Dicke model of 5 + 10 + 4 qubits with a direct dipole coupling

Qubits with Pauli matrices X, Y, Z form groups of N = 5, 10 and 4, and Σₛ sums over group s. They couple to an untruncated mode through q = a + a† and yₛ = ΣₛXᵢ/√Nₛ. In units of a's quantum,
H = a†a + 0.5Σ₁Zᵢ + Σ₂Zᵢ + 2Σ₃Zᵢ + 0.3qy₁ + 0.2qy₂ + 0.4qy₃ − 0.25y₂y₃.
Enclose the ground energy E over all spin sectors, and ⟨q²⟩.

Bounds and percentage ranges are rounded outwards (lower ends down, upper ends up), and product states' energies are rounded up. Gaps and percentage errors come from the printed numbers.

With |A|² = A†A, a†a = |a − a†|²/4 + q²/4 − 1/2, so the commuting coordinates x = (q, y₁, y₂, y₃) have the potential xᵀKx/4, with K = [1, 0.6, 0.4, 0.8; 0.6, 0, 0, 0; 0.4, 0, 0, −0.5; 0.8, 0, −0.5, 0]. The qubits' splittings are Δ = 1, 2, 4. If each group were an oscillator (Holstein–Primakoff), the squared frequencies would be the eigenvalues of diag(1, 1, 2, 4)(K + diag(0, 1, 2, 4)), so z⁴ − 22z³ + 99.76z² − 116z + 21.76 = 0 and z ≈ 0.231, 1.44, 4.02, 16.3. The unrounded roots estimate E as (Σ√z − 8)/2 − 20.5 ≈ −20.6387. A product state with ⟨X⟩ = 0, 0, 0, and each mode in its best Gaussian state, gives E ≤ −20.5000. Ritz's method on 2730 permutation-symmetric states about it gives E ≤ −20.6344, a gain of C ≈ 0.134.

From below, subtract |A|²/4 for one operator A on each mode and each qubit, as if the ground state were a Gaussian in x.
For a: A = (a − a†) + 0.844q + 0.347y₁ + 0.166y₂ + 0.174y₃. Its commutator leaves (0.844 − 1)/2 = −0.078.
For a qubit of group 1: A = −icY + 1.023(X − y₁/√5) + (0.336q + 0.961y₁ − 0.021y₂ − 0.013y₃)/√5. Its own X has the weight 1.023 + (0.961 − 1.023)/5 = 1.0106, so c = 1/1.0106 ≈ 0.98951 makes the commutator supply 0.5Z. In the sum over the group, Σ(X − y/√N)² = N − y² and its cross terms cancel, so the group costs 5(c² + 1.023²)/4 ≤ 2.5321.
For a qubit of group 2: A = −icY + 1.419(X − y₂/√10) + (0.234q − 0.03y₁ + 1.397y₂ − 0.126y₃)/√10. Its own X has the weight 1.419 + (1.397 − 1.419)/10 = 1.4168, so c = 2/1.4168 ≈ 1.41163, and the cost is 10(c² + 1.419²)/4 ≤ 10.0157.
For a qubit of group 3: A = −icY + 2.012(X − y₃/√4) + (0.344q − 0.026y₁ − 0.177y₂ + 1.999y₃)/√4. Its own X has the weight 2.012 + (1.999 − 2.012)/4 = 2.00875, so c = 4/2.00875 ≈ 1.99129, and the cost is 4(c² + 2.012²)/4 ≤ 8.0134.
Let W's rows be the linear forms in x that end each A. What is left of K is
K + diag(0, 1.023², 1.419², 2.012²) − WᵀW = [0.001676, 0.0002, 0.000942, −0.00066; 0.0002, 0.001023, −0.000113, 0.000309; 0.000942, −0.000113, 0.002626, 0.000688; −0.00066, 0.000309, 0.000688, 0.005822].
That is positive semidefinite, with the nonzero pivots 0.0017, 0.0010, 0.0020, 0.0048, so E ≥ −0.078 − 2.5321 − 10.0157 − 8.0134 = −20.6392.

With more digits, and with parts of W left out:
restriction | lower bound | gap/C | time
no x in the mode's A (adiabatic) | −21.011 | 2.8 | 20 ms
W diagonal | −22.196 | 12 | 20 ms
no q in the qubits' A | −20.868 | 1.7 | 20 ms
no y in the mode's A | −20.710 | 0.56 | 20 ms
no restriction | −20.6360 | 0.012 | 20 ms
The oscillator estimate is too low by 2.0% to 3.3% of C.

Re-optimized squares give H + 0.05q² ≥ −20.5675 and H − 0.01q² ≥ −20.6517. Subtracting E ≤ −20.6344 and dividing shows 1.338 ≤ ⟨q²⟩ ≤ 1.73 in the ground state, where a's vacuum has 1.

With one thing changed, and C taken afresh in each row:
change | product state's ⟨X⟩ | its energy | oscillator estimate | E | gap/C
mode–qubit couplings × 0.25 | 0, 0, 0 | −20.500000 | −20.516707 | [−20.516680, −20.516666] | 8.4e-4
× 0.5 | 0, 0, 0 | −20.500000 | −20.536267 | [−20.536160, −20.536104] | 0.0016
× 0.75 | 0, 0, 0 | −20.50000 | −20.57302 | [−20.57251, −20.57223] | 0.0039
× 1.5 | 0.832, 0.402, 0.538 | −21.103 | unstable | [−21.406, −21.246] | 1.1
× 2 | 0.967, 0.718, 0.842 | −25.491 | unstable | [−25.735, −25.545] | 3.5
each N × 4 | 0, 0, 0 | −82.00000 | −82.13870 | [−82.13798, −82.13751] | 0.0034
each N × 20 | 0, 0, 0 | −410.00000 | −410.13870 | [−410.13856, −410.13845] | 7.9e-4